Delsarte–Yudin bounds for 58 particles on the sphere S³ with the Riesz repulsion 1/r⁴

N = 58 classical particles lie on the unit sphere in ℝ⁴, and r is the chord between two. The energy E sums 1/r⁴ over all 1653 pairs, and E₀ is its minimum.

Bounds are rounded outwards (lower ones down, upper ones up). Gaps come from the printed bounds.

With t = x·y = 1 − r²/2, a pair has f(t) = 1/(2 − 2t)². The zonal polynomials of S³ are P₁ = t, P₂ = (4t² − 1)/3, P₃ = 2t³ − t, P₄ = (16t⁴ − 12t² + 1)/5, P₅ = (16t⁵ − 16t³ + 3t)/3, P₆ = (64t⁶ − 80t⁴ + 24t² − 1)/7, … By the addition theorem, each structure factor S_k = 1 + (1/29) Σ_pairs P_k(t) is a sum of squares. For h = Σ c_k P_k,
E = 1682 c₀ − 29 h(1) + Σ_pairs (f − h) + 29 Σ_(k≥1) c_k S_k,
so E₀ ≥ 1682 c₀ − 29 h(1) if h ≤ f and c₁, c₂, … ≥ 0.

Where should h touch f? The uniform moments are ⟨t^j⟩ = 0, 1/4, 0, 1/8, 0, 5/64, 0, 7/128, 0, … If S₁ to S_m vanished, a particle's 57 partners would have Σ t^j = 58⟨t^j⟩ − 1 = −1, 27/2, −1, 25/4, −1, 113/32, −1, 139/64, −1, … up to j = m. Rule m, the Gauss or Radau quadrature for these sums, puts w partners at each root t of a polynomial. As f's derivatives are nonnegative, its Hermite interpolant there is an h ≤ f. Each has c_k ≥ 0, and proves E₀ ≥ 29 Σ w f. The last column is the rule's own 1 + Σ w P_(m+1)(t), which no real configuration can make negative. All entries are calculated from the unrounded t and w.
m | polynomial | t (w) | f(t) | lower bound | S_(m+1)
1 | 57t + 1 | −0.018 (57) | 0.2415 | 399 | −18
2 | (t + 1)(112t − 25) | −1 (11.22), 0.223 (45.78) | 0.06250, 0.4143 | 570 | −19
3 | 106t² + 6t − 25 | −0.515 (27.87), 0.458 (29.13) | 0.1090, 0.8515 | 807 | −9.6
4 | (t + 1)(150t² − 38t − 25) | −1 (3.91), −0.301 (31), 0.554 (22.09) | 0.06250, 0.1478, 1.257 | 945 | −9.8
5 | 44t³ + 6t² − 20t − 1 | −0.722 (13.46), −0.050 (27.66), 0.635 (15.88) | 0.08429, 0.2270, 1.880 | 1080 | −5.3
6 | (t + 1)(304t³ − 54t² − 114t + 9) | −1 (1.73), −0.571 (17.53), 0.077 (24.59), 0.671 (13.15) | 0.06250, 0.1014, 0.2937, 2.307 | 1144.3 | −4.3
7 | 224t⁴ + 80t³ − 138t² − 30t + 9 | −0.834 (6.56), −0.392 (18.19), 0.177 (20.8), 0.692 (11.45) | 0.07432, 0.1289, 0.3695, 2.632 | 1178.9 | −0.69
8 | (t + 1)(240t⁴ + 64t³ − 144t² − 24t + 9) | −1 (0.45), −0.790 (7.36), −0.360 (17.75), 0.190 (20.17), 0.694 (11.28) | 0.06250, 0.07803, 0.1351, 0.3809, 2.665 | 1181.6 | 4.6
At m = 9, 16t⁵ + 80t⁴ + 16t³ − 48t² − 9t + 3 has a root outside (−1, 1). Rule 8 has S₁₀ = 5.1, S₁₁ = −3.5, S₁₂ = −0.030, S₁₃ = 1.2, S₁₄ = 0.97.

For an explicit h of degree 5, round the nodes to −0.7, −0.7, 0, 0, 0.6, 0.6 (doubled where h is tangent). Calculated unrounded and shown to 4 decimals, f's divided differences are
order 0: 0.0865, 0.0865, 0.25, 0.25, 1.5625, 1.5625
order 1: 0.1018, 0.2336, 0.5, 2.1875, 7.8125
order 2: 0.1883, 0.3806, 2.8125, 9.375
order 3: 0.2748, 1.8707, 10.9375
order 4: 1.2276, 6.9745
order 5: 4.4207
h = 0.0865 + 0.1018(t + 0.7) + 0.1883(t + 0.7)² + 0.2748(t + 0.7)²t + 1.2276(t + 0.7)²t² + 4.4207(t + 0.7)²t²(t − 0.6)
= 0.25 + 0.5t − 0.1252t² + 0.4462t³ + 4.7641t⁴ + 4.4207t⁵
= 0.8142 + 2.1046 P₁ + 2.5859 P₂ + 2.4334 P₃ + 1.4888 P₄ + 0.8289 P₅.
Here f − h = (t + 0.7)²t²(t − 0.6)² f⁽⁶⁾(ξ)/720 ≥ 0, h(1) = 10.2558 and E₀ ≥ 1072.

Rule 8 violates S₁₁ ≥ 0. Linear programs go further, with h ≤ f proved in interval arithmetic.
degree | k > 8 held at S_k ≈ 0 | nearest shells t (w) with w ≥ 0.01, uncertified | lower bound | next S_k ≤ −0.002 (k ≤ 26) | seconds
11 | 11 | −0.274 (13.14), 0.204 (19.13), 0.695 (11.15) | 1183.3 | S₁₂ = −1.7 | 0.07
12 | 11, 12 | −0.169 (9.26), 0.216 (17.96), 0.696 (11.08) | 1184.1 | S₁₃ = −1.8 | 0.07
13 | 11, 12, 13 | 0.009 (9.72), 0.26 (13.52), 0.698 (10.81) | 1187.1 | – | 0.08

The best of 1000 numerical descents has, numerically, 30 kinds of site, with t from −0.963 to 0.763. Its verified energy gives 1187.1 ≤ E₀ ≤ 1204.1. Relative to the upper bound, the gap is 67% at degree 1, 53% at 2, 33% at 3, 22% at 4, 10% at 5, 5.0% at 6, 2.1% at 7, 1.9% at 8, 1.7% at 11, 1.7% at 12 and 1.4% at 13.

Of the remaining gap of 17.0, Σ (f − h) supplies 64.3% (all shares are uncertified, and from unrounded values). Here the trial's pairs are assigned to the relaxed optimum's nearest shell in t:
r | partners, relaxed | partners, trial | share of gap
0.777 | 10.8 | 11.03 | 49.9%
1.216 | 13.5 | 13.48 | 6.6%
1.408 | 9.72 | 9.93 | 0.9%
1.664 | 13.9 | 13.07 | 1.1%
1.818 | 4.78 | 5.14 | 0.6%
1.935 | 4.23 | 4.34 | 5.2%
The S_k supply 35.7%, with 10.2% from those that the next table leaves out. Forbidding P_k at degree 13 adds the last column to the relative gap. A 0 means zero within the solvers' tolerance.
k | c_k | relaxed S_k | trial S_k | share of gap | loss
1 | 2.84 | 0 | 6.2×10⁻⁵ | under 0.1% | 85%
2 | 4.03 | 0 | 0.0013 | 0.9% | 61%
6 | 1.27 | 0 | 0.020 | 4.3% | 8.2%
7 | 0.496 | 0 | 0.082 | 7.0% | 2.9%
8 | 0 | 0.47 | 1.1 | 0% | 0
9 | 0 | 4.7 | 3.8 | 0% | 0
10 | 0 | 2.2 | 1.7 | 0% | 0
11 | 0.136 | 0 | 0.37 | 8.7% | 0.46%
12 | 0.0810 | 0 | 0.33 | 4.6% | 0.31%

No slack term can exceed the gap, so a ground state has every r ≥ 0.43 (by interval bounds on the last f − h; the trial's least is 0.689) and S₁ ≤ 17.0/(29c₁) ≤ 0.21, or |Σx| ≤ 3.5.